Saturation field of competing exchange on a partly bond-decorated Shastry–Sutherland lattice, J = (−1, 0.4, 0.4)

Spins 1/2 sit on the infinite Shastry–Sutherland lattice with an extra site on each bond of one kind. Its 2D cell has twelve sites (A1 to A4, B1 to B8), and B2(0,−1) is B2 shifted by (0,−1) cells. Each cell's 18 bonds form three symmetry classes:
class 1, J₁ = −1: A1–B2, A1–B5, A2–B1, A2–B3, A3–B7, A3–B8, A4–B4, A4–B6 (making three-site paths)
class 2, J₂ = 0.4: A1–B1, A1–B4, A2–B2(0,−1), A2–B7(−1,0), A3–B3, A3–B6, A4–B5(1,0), A4–B8(0,1) (making three-site paths)
class 3, J₃ = 0.4: A1–A3(−1,1), A2–A4 (original bonds, making dimers)
H = Σ J Sᵢ·Sⱼ − h Σ Sᶻᵢ counts each bond once, with ħ = 1. Bound h*, the least h at which the fully polarized state is a ground state.

Bounds are rounded outwards (lower ones down, upper ones up). Gaps come from the printed bounds.

Let p₁, p₂, p₃ average the singlet projector Π = 1/4 − S·S by class, and n average ν = 1/2 − Sᶻ. A cell's energy exceeds the polarized state's by 8p₁ − 3.2 p₂ − 0.8 p₃ + 12hn. Since 0 ≤ Πᵢⱼ ≤ νᵢ + νⱼ, and the antiferromagnetic couplings sum to 1.2 at A1 and 0.4 at B1, h* ≤ 1.2.

Give a magnon, or one flipped spin, the amplitudes u = 0, 12, −9, −8, 7, 3, 9, −5, 2, −2, −8, −7 on A1, A2, A3, A4, B1, B2, B3, B4, B5, B6, B7, B8, changing sign with each step along the second axis. A bond's Π is then (Δu)²/2, and by class Σ(Δu)² is 1² + 2 × 2² + 3 × 3² + 5² + 6² = 97, 5² + 2 × 7² + 10² + 2 × 15² + 18² + 20² = 1397 and 9² + 20² = 481. So h* ≥ (−97 + 0.4 × 1397 + 0.4 × 481)/(2 × 574) = 3271/5740 > 0.569.

This optimized state lies below the polarized one for h under its entry, by interval arithmetic.
state | h* ≥
one magnon, with Bloch phases (50°, 90°) per cell | 0.584
A search for compact bound states of two, three or four magnons found none that beats one magnon.

Spread the coefficients of 8p₁ − 3.2 p₂ − 0.8 p₃ + 12hn over a cluster to make an operator W, perhaps with added terms whose weights cancel over equivalent places. If W ≥ 0, then summing its symmetry copies shows that no state lies below the polarized one, so h* ≤ h. Here is one of 12 clusters tried with tuned weights, the best trade-off of bound and simplicity in its size range:
I, A1 with three of its five neighbours and two further sites: A1, A3(−1,1), B1, B4, A2, A4
The table has the best h at which a search by Newton's method certified each, to 0.001, with the number of free weights in brackets.
cluster | sites | equal weights | tuned weights | added pair terms | added three-site terms | gap relative to 0.584 | seconds
I | 6 | 1.981 | 0.585 (3) | 0.585 (5) | none free | 0.17% | 0.6

At h = 0.59, number the sites of I from 1 to 6 and share out these weights evenly:
Π, class 1, total 8: 8 over 3–5, 4–6
Π, class 2, total −3.2: −3.2 over 1–3, 1–4
Π, class 3, total −0.8: 0 over 1–2; −0.8 over 5–6
ν, A sites, total 2.36: 2.48 over 1; 0.01 over 2; −0.13 over 5, 6
ν, B sites, total 4.72: 4.72 over 3, 4
With 1 to 6 flipped spins, W's lowest levels are 0.0087, 0.019, 0.27, 1.3, 2.5, 7.1. Interval Cholesky factorization proves W ≥ 0.0086 outside the polarized state, where it vanishes, so h* ≤ 0.59. The table's 0.585 comes from a separate certificate at that h, with the weights tuned to seven decimals.

The best upper bound is the table's entry for I with tuned weights, whose certificate isn't printed. So 0.584 ≤ h* ≤ 0.585. The two sides are only 0.001 apart.